The mean square charge of S in HAlS from density matrices under an energy cap

HAlS is linear, in the order H–Al–S along z. It has Al–H = 1.57 Å and Al–S = 2.01 Å. Ĥ is the Coulomb Hamiltonian of 10 electrons (20 more are frozen) in 9 orbitals: 7σ² 8σ² 9σ² 3π⁴ of Hartree–Fock (RHF) in cc-pVDZ, and the 4 virtual combinations closest to the STO-3G space. Its rounded integrals define a finite-basis problem, not the continuum one. Energies are in mEh, with totals counted from E(RHF) = −640.049 Eh. The Fock levels are 7σ −872 (84% on S), 8σ −560 (51% on H), 9σ −418 (66% on S), 3π −344 (86% on S), 4π 186 (85% on Al), 10σ 219 (52% on Al) and 11σ 649 (64% on Al). Percentages are uncertified weights of orbitals on atoms and, below, of vectors in excitations i → a of the RHF determinant (only the largest are listed).

ψ is the lowest of 1436 ¹A₁ states (in C₂v), and A is the mean square charge of S, (n − 6)², where n counts the electrons in its valence atomic orbitals. Operators are projected on these states. Atomic orbitals are the valence STO-3G functions, projected on the active orbitals and Löwdin-orthogonalized. Enclose ⟨A⟩ in ψ by semidefinite programs over the 570 elements of the one- and two-electron density matrices, given the electron number N, the spin S and an upper bound U on the energy. Bounds are rounded outwards. Widths are taken from the printed bounds; other table entries, intermediate steps and diagnostics use unrounded values.

On the ¹A₁ states, verified factorizations give A₋ = 0 ≤ A ≤ A₊ = 36. Every state has ⟨O†O⟩ ≥ 0 for O ~ aa (D), a†a† (Q) and a†a (G), and ⟨O†O + OO†⟩ ≥ 0 for aaa (T1) and a†aa (T2). For O ~ a†a that keep its spin and spatial symmetry, the eigenstate ψ also obeys 12 Brillouin equations ⟨[Ĥ, O]⟩ = 0 (B) and, being the lowest, stability, ⟨[O†, [Ĥ, O]]⟩ ≥ 0 (St). So ⟨A⟩ lies between the extremes of A over all density matrices that pass these tests and have ⟨Ĥ⟩ ≤ U; no gap is needed. With U = −54.98, from full CI, verified dual solutions give these intervals, whose widths are in units of 0.420, the distance from RHF's 1.288 to the uncertified true 0.868:
conditions | largest block | seconds | energy ≥ | ⟨A⟩ | width
D and occupations ≤ 2 | 21 | 0.23 | −3738 | [−19.1, 17.9] | 88
DQ | 21 | 0.30 | −320 | [−6.7, 1.5] | 20
DQG | 33 | 0.70 | −63.4 | [0.62, 1.08] | 1.1
DQG + B | 33 | 0.66 | −63.4 | [0.65, 1.03] | 0.90
DQG + T1 + T2 | 245 | 28 | −55.31 | [0.821, 0.908] | 0.21
DQG + T1 + T2 + B | 245 | 23 | −55.31 | [0.828, 0.900] | 0.17

B removes 17% of the DQG width. It cannot raise the energy bound, since the relaxed set is closed under orbital rotations. T1 and T2 take the distance from that bound to U from 8.42 to 0.33, for which a square-root law predicts a width of 0.46×√(0.33/8.42) ≈ 0.091; it is 0.087. Keeping occupations between 0 and 2, DQG + B gives [0.62, 1.06] without D, [0.55, 1.08] without Q and [−6.5, 1.3] without G.

On states of this N and S, with the squares O†O sorted by O's spin, the DQG certificates read, with rounded multipliers, A − 0.62 ⪰ 0.0109(U − Ĥ) + squares, whose mean in ψ includes 74% from singlet G, 9.9% from triplet G and 7.6% from singlet Q; and 1.08 − A ⪰ 0.0156(U − Ĥ) + squares, whose mean in ψ includes 67% from singlet G, 13% from triplet G and 9.7% from singlet Q. DQG's extreme one-electron density matrices (uncertified) differ most in:
element | at the minimum | in ψ | at the maximum
9σ–10σ | 0.034 | −0.009 | −0.052
3π–4π | 0.085 | 0.057 | 0.012
4π (one orbital) | 0.068 | 0.030 | 0.018
3π (one orbital) | 1.936 | 1.973 | 1.985
The minimum has |⟨[Ĥ, O]⟩| = 64 for the rotation of 9σ into 10σ, and a violated doublet T2 condition, led by a†(8σ) a(8σ) a(10σ). The maximum has |⟨[Ĥ, O]⟩| = 78 for the rotation of 9σ into 10σ, and a violated doublet T2 condition, led by a†(8σ) a(8σ) a(10σ).

Looser caps give these intervals, beside the extremes over genuine states under the same cap:
cap U | all ¹A₁ states (uncertified) | DQG | DQG + B | DQG + B + St
none | – | [A₋, A₊] | [A₋, 35.0] | [A₋, 9.0]
0 (RHF) | [0.4, 1.6] | [0.3, 1.6] | [0.4, 1.5] | [0.4, 1.5]
−51.2 (CISD) | [0.73, 1.03] | [0.59, 1.13] | [0.62, 1.07] | [0.62, 1.07]
−54.98 (full CI) | [0.861, 0.876] | [0.62, 1.08] | [0.65, 1.03] | [0.65, 1.03]

With no cap, B and St leave 25% of DQG's interval, and B alone 97%. The RHF value, 1.2878, is first excluded by DQG, and DQG + T1 + T2 + B proves that correlation in this space lowers ⟨A⟩ by 0.387 to 0.460.